Barta's bound for the Heisenberg model on a 12-site fragment of the body-centred cubic lattice

For 12 spins 1/2, H = Σ Sᵢ·Sⱼ over 17 bonds: 1–2, 1–3, 2–4, 2–5, 2–6, 3–5, 3–6, 3–8, 4–9, 5–9, 5–10, 6–9, 7–10, 8–10, 9–12, 10–11, 10–12. Bound the lowest energy E with total Sᶻ = 2, and the step from E to the lowest energy with Sᶻ = 3.

Bounds are rounded outwards (lower ones down, upper ones up) unless marked “about”. Errors and the step's range come from the printed bounds.

Rotating the sublattice {2,3,9,10} by π about z (Marshall) makes every exchange element −1/2, so E ≥ min Hψ/ψ for any ψ > 0 on the 495 configurations with 4 spins down. By Lieb–Mattis the ground state has spin (8 − 4)/2 = 2, so E is its energy. If a counts antiparallel bonds, ψ = 1 has Hψ/ψ = 4.25 − a. As a is at most 17 and averages 17×2×4×8/(12×11) = 272/33, −12.75 ≤ E ≤ −3.992.

Take ψ = tᵃ with t = 1.28. Exchanging an antiparallel bond's spins adds −½t^(the change in a) to the diagonal energy. The worst configuration at each a:
a | configurations | down spins of the worst | Hψ/ψ
17 | 1 | {2,3,9,10} | −4.25 − ½(8t⁻⁴ + 5t⁻⁵ + 3t⁻⁶ + t⁻⁷) ≥ −6.898
13 | 8 | {2,8,9,10} | −2.25 − ½(t⁴ + 3t⁻² + 4t⁻³ + 5t⁻⁴) ≥ −6.393
12 | 16 | {3,6,9,10} | −1.75 − ½(t⁵ + 2 + 4t⁻² + 2t⁻⁴ + 3t⁻⁵) ≥ −6.498
11 | 26 | {3,5,9,10} | −1.25 − ½(t⁶ + 2 + 2t⁻¹ + 4t⁻² + 2t⁻³) ≥ −6.928
10 | 48 | {2,5,6,10} | −0.75 − ½(4t² + 2t + 2t⁻¹ + 2t⁻²) ≥ −6.699
9 | 105 | {2,5,8,10} | −0.25 − ½(t⁴ + 2t² + 2t + 4) ≥ −6.511
8 | 117 | {3,5,8,9} | 0.25 − ½(t⁴ + 2t³ + t² + t + 2 + t⁻¹) ≥ −6.040
7 | 100 | {3,5,6,9} | 0.75 − ½(t⁵ + t³ + 5t²) ≥ −6.113
6 | 56 | {1,3,4,8} | 1.25 − ½(t⁵ + t⁴ + t³ + 2t² + 1) ≥ −4.998
5 | 14 | {1,3,6,8} | 1.75 − ½(t⁶ + t⁵ + t³ + t² + t) ≥ −4.675
4 | 2 | {7,8,10,12} | 2.25 − ½(t⁵ + 2t⁴ + t²) ≥ −2.972
3 | 2 | {7,8,10,11} | 2.75 − ½(t⁵ + t⁴ + t³) ≥ −1.359
So E ≥ −6.928. Raising t worsens the row a = 11, and lowering it a = 17. Numerically, those values of a hold 8.7% and 43% of the true state's weight.

For comparison, H is the sum of the stars of 4 and 5 bonds around {2,3,9,10}, with the minima −(4 + 2)/4 and −(5 + 2)/4, so E ≥ −3×1.5 − 1.75 = −6.25.

The eigenvector certifies −6.04173 ≤ E ≤ −6.04172. Barta's and Rayleigh's bounds, each optimized, with parameters counted after symmetry and errors relative to that upper end:
  tᵃ (1 parameter): −6.916 (14%) and −5.634 (6.7%)
  a factor per bond and site (17 parameters): −6.256 (3.5%) and −5.920 (2.0%)
  + pairs at distance 2 (31 parameters): −6.192 (2.5%) and −5.992 (0.82%)
  + all pairs (34 parameters): −6.190 (2.5%) and −5.995 (0.77%)
Rayleigh's best t is about 1.486, and at its unrounded value Barta's bound is about −11.1.

With 3 spins down, such functions give [−4.534, −4.4155]. So by them alone the step lies between −4.534 + 5.995 = 1.461 and −4.4155 + 6.19 = 1.7745. That sector's eigenvector certifies [−4.42314, −4.42313], and the two eigenvectors narrow the difference to [1.61858, 1.6186].